Free energy of the three-state Potts model with couplings of both signs on the bilayer Lieb lattice with two types of bond

The infinite bilayer Lieb lattice has sites A to F in each cell (x,y). With a bare letter meaning cell 0, the bonds of type 1 are the translates of A–C, A–C(−1,0), A–E, A–E(0,−1), B–D, B–D(−1,0), B–F, B–F(0,−1), C–D and E–F; those of type 2 are the translates of A–B. Each site has one of the colours a, b, c, and δᵢⱼ is 1 for equal colours and 0 otherwise. The Boltzmann weight has a factor (2/3)^δᵢⱼ for each bond of type 1 and 6^δᵢⱼ for each bond of type 2. Z sums these weights on a box of N sites with free boundaries. Bound p = lim (ln Z)/N, which is −βf per site.

Bounds are rounded outwards (lower ones down, upper ones up). Gaps and percentages come from the printed numbers.

The best product state found is uniform. By Gibbs–Bogoliubov, p is at least any state's entropy plus its mean log weight, here ln 3 + (5/9) ln(2/3) + (1/18) ln 6, so p ≥ 0.9728.

Order the sites by y, then x, then letter, and write the weight as a product of one factor W per site, which depends on that site and on a few earlier ones, its shield. Summing over the last site turns its W into a number R(shield), and so on backwards, so each site multiplies Z by between min R and max R. Moving a positive factor from some sites in one W to their translates in another leaves p unchanged, and can make R more even. Each site is numbered 0, and its shield 1, 2, … is the first k of its list, but always includes those before the semicolon, with which it interacts.
A: C(−1,0), E(0,−1); D(−1,0), F(0,−1), E(1,−1), F(1,−1), E(−1,0), E(2,−1)
B: A, D(−1,0), F(0,−1); F(1,−1), E(1,−1), F(−1,0), F(2,−1), E(−1,0)
C: A; E(1,−1), B, F(1,−1), E(2,−1), F(2,−1), E(3,−1), F(3,−1)
D: C, B; F(1,−1), E(1,−1), F(2,−1), E(2,−1), F(3,−1), E(3,−1)
E: A; B, E(−1,0), F(−1,0), E(−2,0), C, E(1,−1), F(−2,0)
F: E, B; F(−1,0), E(−1,0), F(−2,0), D, F(1,−1), E(−2,0)
Shield states are listed up to permuting the colours.

With nothing moved, only the sites that interact with site 0 matter.
A: W = (2/3)^(δ₀₁ + δ₀₂), so R(aa) = 4/9 + 2 = 22/9, R(ab) = 2×2/3 + 1 = 7/3.
B: W = (2/3)^(δ₀₂ + δ₀₃) · 6^δ₀₁, so R(aaa) = 8/3 + 2 = 14/3, R(aab) = R(aba) = 4 + 2/3 + 1 = 17/3, R(abb) = 6 + 4/9 + 1 = 67/9, R(abc) = 6 + 2×2/3 = 22/3.
C: W = (2/3)^δ₀₁, and R = 2/3 + 2 = 8/3 always.
D: W = (2/3)^(δ₀₁ + δ₀₂), so R(aa) = 4/9 + 2 = 22/9, R(ab) = 2×2/3 + 1 = 7/3.
E: W = (2/3)^δ₀₁, and R = 2/3 + 2 = 8/3 always.
F: W = (2/3)^(δ₀₁ + δ₀₂), so R(aa) = 4/9 + 2 = 22/9, R(ab) = 2×2/3 + 1 = 7/3.
Hence 7/3 × 14/3 × 8/3 × 7/3 × 8/3 × 7/3 ≤ e^(6p) ≤ 22/9 × 67/9 × 8/3 × 22/9 × 8/3 × 22/9, and 1.007 ≤ p ≤ 1.109.

At k = 2, move factors from 1,2 of A to 0,2 of C and 1,2 of F to 0,2 of E.
A: W = (2/3)^(δ₀₁ + δ₀₂) · (16/17)^δ₁₂, so R(aa) = 64/153 + 2×16/17 = 352/153, R(ab) = 2×2/3 + 1 = 7/3.
B: W = (2/3)^(δ₀₂ + δ₀₃) · 6^δ₀₁, so R(aaa) = 8/3 + 2 = 14/3, R(aab) = R(aba) = 4 + 2/3 + 1 = 17/3, R(abb) = 6 + 4/9 + 1 = 67/9, R(abc) = 6 + 2×2/3 = 22/3.
C: W = (2/3)^δ₀₁ · (17/16)^δ₀₂, so R(aa) = 17/24 + 2 = 65/24, R(ab) = 2/3 + 17/16 + 1 = 131/48.
D: W = (2/3)^(δ₀₁ + δ₀₂), so R(aa) = 4/9 + 2 = 22/9, R(ab) = 2×2/3 + 1 = 7/3.
E: W = (2/3)^δ₀₁ · (17/16)^δ₀₂, so R(aa) = 17/24 + 2 = 65/24, R(ab) = 2/3 + 17/16 + 1 = 131/48.
F: W = (2/3)^(δ₀₁ + δ₀₂) · (16/17)^δ₁₂, so R(aa) = 64/153 + 2×16/17 = 352/153, R(ab) = 2×2/3 + 1 = 7/3.
Hence 352/153 × 14/3 × 65/24 × 7/3 × 65/24 × 352/153 ≤ e^(6p) ≤ 7/3 × 67/9 × 131/48 × 22/9 × 131/48 × 7/3, and 1.007 ≤ p ≤ 1.101.

At k = 3, move factors from 1,2 of A to 0,2 of C; 1,3 of A to 1,0 of D; 1,2 of B to 0,3 of A; 1,2 of D to 0,3 of C and 1,2 of F to 0,2 of E.
A: W = (2/3)^(δ₀₁ + δ₀₂) · (24/25)^δ₁₂ · (33/34)^δ₁₃ · (9/11)^δ₀₃, so R(aaa) = 144/425 + 2×396/425 = 936/425, R(aab) = 32/75 + 216/275 + 24/25 = 1792/825, R(aba) = 9/17 + 11/17 + 33/34 = 73/34, R(abb) = 2/3 + 6/11 + 1 = 73/33, R(abc) = 2×2/3 + 9/11 = 71/33.
B: W = (2/3)^(δ₀₂ + δ₀₃) · 6^δ₀₁ · (11/9)^δ₁₂, so R(aaa) = 88/27 + 2×11/9 = 154/27, R(aab) = 44/9 + 22/27 + 11/9 = 187/27, R(aba) = 4 + 2/3 + 1 = 17/3, R(abb) = 6 + 4/9 + 1 = 67/9, R(abc) = 6 + 2×2/3 = 22/3.
C: W = (2/3)^δ₀₁ · (25/24)^δ₀₂ · (22/21)^δ₀₃, so R(aaa) = 275/378 + 2 = 1031/378, R(aab) = 25/36 + 22/21 + 1 = 691/252, R(aba) = 44/63 + 25/24 + 1 = 1381/504, R(abb) = 2/3 + 275/252 + 1 = 695/252, R(abc) = 2/3 + 25/24 + 22/21 = 463/168.
D: W = (2/3)^(δ₀₁ + δ₀₂) · (34/33)^δ₀₁ · (21/22)^δ₁₂, so R(aaa) = R(aab) = 0.4371 + 2×0.9545 ≈ 2.346, R(aba) = R(abb) = R(abc) = 0.687 + 0.667 + 1 = 2.354.
E: W = (2/3)^δ₀₁ · (21/20)^δ₀₂, so R(aaa) = R(aab) = 7/10 + 2 = 27/10, R(aba) = R(abb) = R(abc) = 2/3 + 21/20 + 1 = 163/60.
F: W = (2/3)^(δ₀₁ + δ₀₂) · (20/21)^δ₁₂, so R(aaa) = R(aab) = 80/189 + 2×20/21 = 440/189, R(aba) = R(abb) = R(abc) = 2×2/3 + 1 = 7/3.
Hence, rounding outwards, 73/34 × 17/3 × 1031/378 × 2.346 × 27/10 × 440/189 ≤ e^(6p) ≤ 73/33 × 67/9 × 695/252 × 2.354 × 163/60 × 7/3, and 1.032 ≤ p ≤ 1.087.

Next, arbitrary moved factors are optimized for each side separately, the lower one by a local search. The upper bound is then the Markov entropy decomposition, which replaces the entropy per site by that of a site given its shield. Gaps are relative to Δ = p − 0.9729, the gain over uniformly random states, which is 0.0913 at the midpoint of the best bounds.
k | shield states | p ≥ | p ≤ | gap/Δ | time
1 | 13 | 1.007 | 1.109 | 112% | 0.09 s
2 | 15 | 1.011 | 1.099 | 96% | 0.1 s
3 | 30 | 1.034 | 1.081 | 51% | 0.1 s
4 | 84 | 1.0633 | 1.0652 | 2.1% | 0.2 s
5 | 246 | 1.0635 | 1.0647 | 1.3% | 0.3 s
6 | 732 | 1.064170 | 1.064252 | 0.090% | 0.6 s
7 | 2,190 | 1.064171 | 1.064245 | 0.081% | 2 s
8 | 6,564 | 1.064174 | 1.064234 | 0.066% | 24 s

The Bethe approximation, 1.0658, lies 1.7% of Δ above the best upper bound. At k = 5, the upper bound is 1.109 with nothing moved, no better with one-site factors, 1.0671 with pairs and 1.0647 with triples, as with all factors.

The local distribution that attains the k = 8 upper bound has, uncertified, ⟨δᵢⱼ⟩ = 0.256 on type 1 and ⟨δᵢⱼ⟩ = 0.746 on type 2, against 0.333 and 0.333 in the product state. With the weight 6^(δᵢⱼ) changed to w^(δᵢⱼ), the bounds on p are these.
w | product state ≥ | k = 5 ≥ | k = 5 ≤
5/2 | 0.924 | 0.96870 | 0.96927
4 | 0.950 | 1.01604 | 1.01694
5 | 0.962 | 1.0414 | 1.0426
6 | 0.972 | 1.0635 | 1.0647
8 | 0.988 | 1.1004 | 1.1018
10 | 1.001 | 1.1306 | 1.1321
20 | 1.074 | 1.2312 | 1.2329